The one-dimensional exponential model of H₂

Two electrons on a continuous line repel by w(r) = exp(−r/2), in atomic units. Fixed nuclei of charges 1 and 1 at x = −2.5 and 2.5 attract each with v(x) = −exp(−|x + 2.5|/2) − exp(−|x − 2.5|/2). E is the lowest singlet, and E′ the second singlet. Nuclear repulsion is not included.

Bounds, including those on v, orbital energies and Onsager's cost, are rounded outwards (lower ones down, upper ones up). Gaps come from the printed numbers.

Cutting the line at ±16 with Neumann conditions can only lower E, and v ≥ −0.002 outside. With one or two electrons out there, their repulsion dropped and the rest bounded as below, the energy is at least −0.714 − 0.002 = −0.716 or −2 × 0.002 = −0.004. So a lower bound for |x| < 16 holds on the whole line, up to −0.716.

At the nuclei, v(2.5) = −exp(−2.5) − 1 = −1.082. Inside the cuts, orbitals 1 to 4 have energies of at least −0.714, −0.643, −0.316, −0.151. Dropping w gives E ≥ −2 × 0.714 = −1.428.

Onsager: w is positive definite, so the two electrons with countercharges 0.7 and 0.7 at −2.5 and 2.5 have energy ≥ 0, self-terms included. In place of their repulsion, v becomes −0.3 exp(−|x + 2.5|/2) − 0.3 exp(−|x − 2.5|/2), at a cost of ½(2 + 0.7² + 0.7²)w(0) + 0.49w(5) ≤ 1.531. The new levels inside the cuts give E ≥ −2 × 0.191 − 1.531 = −1.913, worse than dropping w.

A preliminary trial state gives E ≤ −1.24. Bazley's inequality w ≥ P[P(w + c)⁻¹P]⁻¹P − c holds for any projection P and shift c > 0. If P keeps the orbital products with energy under the cutoff −1.24 + c, all others stay at or above −1.24, and a finite matrix gives the bound. For the orbitals (1,1) alone, ⟨w⟩ ≈ 0.383 would become 1/2.169 − 0.2 ≈ 0.261 at c = 0.2. The cutoff −1.04 keeps (1,1), (1,2) and (2,2), where 1/(w + 0.2) ≈ [[2.169, 0, −0.891], [0, 1.436, 0], [−0.891, 0, 2.428]]. From unrounded entries and orbital energies, H becomes [[−1.085, 0, 0.199], [0, −0.859, 0], [0.199, 0, −0.999]], which gives −1.246. The final trial state's main configurations in the first eight orbitals have these uncertified weights.
orbitals | energy | in that matrix's lowest state | in the final trial state
(1,1) | −2 × 0.714 = −1.428 | 0.6049 | 0.5783
(2,2) | −2 × 0.643 = −1.286 | 0.3951 | 0.3741
(1,3) | −0.714 − 0.316 = −1.030 | left out | 0.0463
(2,4) | −0.643 − 0.151 = −0.794 | left out | 0.0008
all others | – | under 0.0005 | 0.0005

Rayleigh–Ritz with walls at ±16 gives upper bounds, and gaps are relative to w's effect, 0.184.
c | cutoff | Neumann states | lower | upper | gap | time
0.2 | −1.04 | 3 | −1.246 | −1.214 | 17% | 60 ms
0.5 | −0.74 | 8 | −1.24420 | −1.24374 | 0.25% | 90 ms
1 | −0.24 | 30 | −1.244081 | −1.244009 | 0.039% | 90 ms
2 | 0.76 | 116 | −1.244065 | −1.244051 | 0.0076% | 0.11 s
So −1.244065 ≤ E ≤ −1.244051. The trial state has ⟨w⟩ ≈ 0.111 and largest natural occupations 1.247, 0.750, 0.003, under 0.001, with 1.00 and 1.00 electrons nearest to x = −2.5 and 2.5.

The same method encloses the other state.
state | bound without w (inside the cuts) | main orbitals and weight | lower | upper | minus E
second singlet | −1.357 | (1,2), 53% | −0.9051091 | −0.9051020 | [0.3389419, 0.3389630]

Moving the two nuclei gives:
distance | nuclear repulsion | that plus E | E′ − E
4 | w(4) = 0.1353 | [−1.17263, −1.17261] | [0.31700, 0.31707]
4.5 | w(4.5) = 0.1054 | [−1.16555, −1.16554] | [0.32637, 0.32643]
5 | w(5) = 0.082084999 | [−1.161981, −1.161966] | [0.3389419, 0.3389630]
5.5 | w(5.5) = 0.0639 | [−1.16032, −1.16031] | [0.35182, 0.35187]
6.5 | w(6.5) = 0.0388 | [−1.15934, −1.15933] | [0.37286, 0.37290]
The total rises at each step outwards.